Twelve neutrons in the 0j15/2 shell with a schematic force: bounds on the lowest I = 11 level

Twelve neutrons occupy one j = 15/2 orbit, a finite basis of 16 states. In MeV,
H = −n₀ + 2 n₂ + 3 n₄ − 2 n₆ + 2 n₈ − 2 n₁₀ − 2 n₁₂ − 2 n₁₄,
where n_J counts the pairs of angular momentum J = 0, 2, …, 14. Bound E, the lowest of the four levels with total spin I = 11.

After allowing for any numerical error, bounds are rounded outwards (lower ones down, upper ones up). Gaps and percentages come from the printed numbers.

⟨H⟩ depends only on the mean n_J ≥ 0, so minimizing it under any conditions that every state obeys bounds E from below. There are 12·11/2 = 66 pairs, so E ≥ 66·(−2) = −132. Written as a sum over pairs, I² fixes X = 6 n₂ + 20 n₄ + 42 n₆ + 72 n₈ + 110 n₁₀ + 156 n₁₂ + 210 n₁₄ at I(I + 1) + 12·10·j(j + 1) = 132 + 7650 = 7782. These sum rules still give −132.00, at n₁₀ ≈ 54.65 and n₁₂ = 261/23.

The square of the rank-k multipole operator (k = 2, …, 15) can't be negative. Recoupled into pairs, it is G_k = 12 + 2 Σ R_k(J) n_J ≥ 0, with R_k(J) = −16{15/2 15/2 J; 15/2 15/2 k} (a 6j symbol). The four holes form pairs too. In a channel of w = 2J + 1 states, reordering the operators counts h_J = n_J + w(1 − 2·12/16) ≥ 0 of them, so n₀ ≥ 1/2, n₂ ≥ 5/2, n₄ ≥ 9/2, n₆ ≥ 13/2, n₈ ≥ 17/2, n₁₀ ≥ 21/2, n₁₂ ≥ 25/2 and n₁₄ ≥ 29/2. With v particles unpaired (the seniority), the quasi-spin Casimir gives n₀ = (12 − v)(6 − v)/32. Only v = 4 occurs here, so n₀ = 1/2.

Of these 23 inequalities the minimum violates 13. Each step imposes the violated one that raises the bound most. Only the closest runners-up are named, and bounds come from the unrounded minima.
1. Imposing n₈ ≥ 17/2 gives E ≥ −98.00, at n₈ = 17/2, n₁₀ = 900/23 and n₁₂ = 845/46. In its place, n₄ ≥ 9/2 would give −109.50, n₂ ≥ 5/2 would give −122.00 and G₁₀ (which was −28) would give −128.58.
2. Imposing n₄ ≥ 9/2 gives E ≥ −75.50, at n₄ = 9/2, n₈ = 17/2, n₁₀ = 594/23 and n₁₂ = 625/23. In its place, n₂ ≥ 5/2 would give −88.00, n₀ ≥ 1/2 would give −97.50 and G₁₀ (which was −14) would give −97.98.
3. Imposing n₂ ≥ 5/2 gives E ≥ −65.50, at n₂ = 5/2, n₄ = 9/2, n₈ = 17/2, n₁₀ = 813/46 and n₁₂ = 755/23. In its place, n₀ ≥ 1/2 would give −75.00.
4. Imposing n₀ ≥ 1/2 gives E ≥ −65.00, at n₀ = 1/2, n₂ = 5/2, n₄ = 9/2, n₈ = 17/2, n₁₀ = 735/46 and n₁₂ ≈ 34.02. In its place, n₆ ≥ 13/2 would give no gain.
5. Imposing n₆ ≥ 13/2 gains nothing, but moves the minimum to n₀ = 1/2, n₂ = 5/2, n₄ = 9/2, n₆ = 13/2, n₈ = 17/2, n₁₂ = 781/18 and n₁₄ = 1/9.
6. Imposing n₁₀ ≥ 21/2 gains nothing, but moves the minimum to n₀ = 1/2, n₂ = 5/2, n₄ = 9/2, n₆ = 13/2, n₈ = 17/2, n₁₀ = 21/2, n₁₂ = 431/18 and n₁₄ = 163/18.
7. Imposing n₁₄ ≥ 29/2 gains nothing, but moves the minimum to n₀ = 1/2, n₂ = 5/2, n₄ = 9/2, n₆ = 13/2, n₈ = 17/2, n₁₀ = 777/46, n₁₂ = 557/46 and n₁₄ = 29/2.
8. Imposing n₁₂ ≥ 25/2 gains nothing, but moves the minimum to n₀ = 1/2, n₂ = 5/2, n₄ = 9/2, n₆ = 115/17, n₈ = 17/2, n₁₀ = 276/17, n₁₂ = 25/2 and n₁₄ = 29/2.
9. G₂ = 12 + (3570 n₀ + 3074 n₂ + 2010 n₄ + 602 n₆ − 798 n₈ − 1710 n₁₀ − 1526 n₁₂ + 490 n₁₄)/1785 is −1.41 there. Imposing G₂ ≥ 0 gains nothing, but moves the minimum to n₀ = 1/2, n₂ = 5/2, n₄ = 9/2, n₆ = 263/34, n₈ = 17/2, n₁₀ ≈ 13.83, n₁₂ = 641/46 and n₁₄ = 29/2.
Now all 23 hold, and n₆ ≥ 13/2, n₁₀ ≥ 21/2 and n₁₂ ≥ 25/2 are no longer tight. The linear program's multipliers give a certificate, in which no term after the first is negative in this sector. Using Σ n_J = 66,
H = −65 + 4 h₈ + 5 h₄ + 4 h₂ + h₀ ≥ −65.
Leaving out one group at a time, the linear program falls to −78.17 without the hole pairs, and can spare seniority, the even-rank G_k or the odd-rank G_k.

Trial states in this sector bound E from above. One of greatest G₂, with n_J ≈ 0.50, 3.12, 5.70, 6.65, 9.10, 11.73, 13.14, 16.07, gives E ≤ −54.15. The best I = 11 vector in 38 determinants (60 ms), with n_J ≈ 0.50, 2.54, 4.90, 7.82, 9.24, 12.17, 13.32, 15.52, gives E ≤ −59.91. The best vector's excess of 5.09 MeV over −65.00 comes from the certificate's terms (multiplier times value in the unrounded state), led by 4·0.735 for h₈ (58%), 5·0.400 for h₄ (39%) and 4·0.0353 for h₂ (3%).

For O of the form a†a†a† (T1) or a†a†a (T2), the three-body terms of O†O + OO† ≥ 0 cancel, which leaves 40 matrix conditions on the n_J, of size ≤ 8. Another minimum of the linear program violates eleven, above all T2 at rank 15/2. With all 40, a minimum (uncertified) has n_J ≈ 0.50, 2.50, 4.50, 8.81, 8.50, 12.36, 13.32, 15.51.
conditions | E ≥ | gap | time
sum rules | −132.00 | 1442% | <1 ms
linear program | −65.00 | 102% | 3 ms
+ T1 | −65.00 | 102% | 20 ms
+ T2 | −65.00 | 102% | 50 ms
Gaps to the upper bound are shares of the 5 MeV spread of the pair energies. So −65.00 ≤ E ≤ −59.91 MeV.

Nearby spins have these numbers of levels, two lower bounds and upper bound.
I | levels | linear program | + T1, T2 | E ≤
7 | 4 | −65.00 | −64.66 | −60.58
8 | 7 | −65.00 | −64.98 | −61.77
9 | 5 | −65.00 | −64.96 | −60.55
10 | 7 | −65.00 | −65.00 | −62.09
11 | 4 | −65.00 | −65.00 | −59.91
12 | 7 | −65.00 | −65.00 | −61.71
13 | 4 | −65.00 | −65.00 | −61.83
14 | 5 | −65.00 | −65.00 | −63.39
A further trial vector, of unrestricted spin, puts the ground state at or below −64.99. Run on all 23 possible spins, listed or not, the linear program excludes none. Adding T1 and T2 leaves 10 ≤ I ≤ 24, the least bound among the rest being −64.98 at I = 8.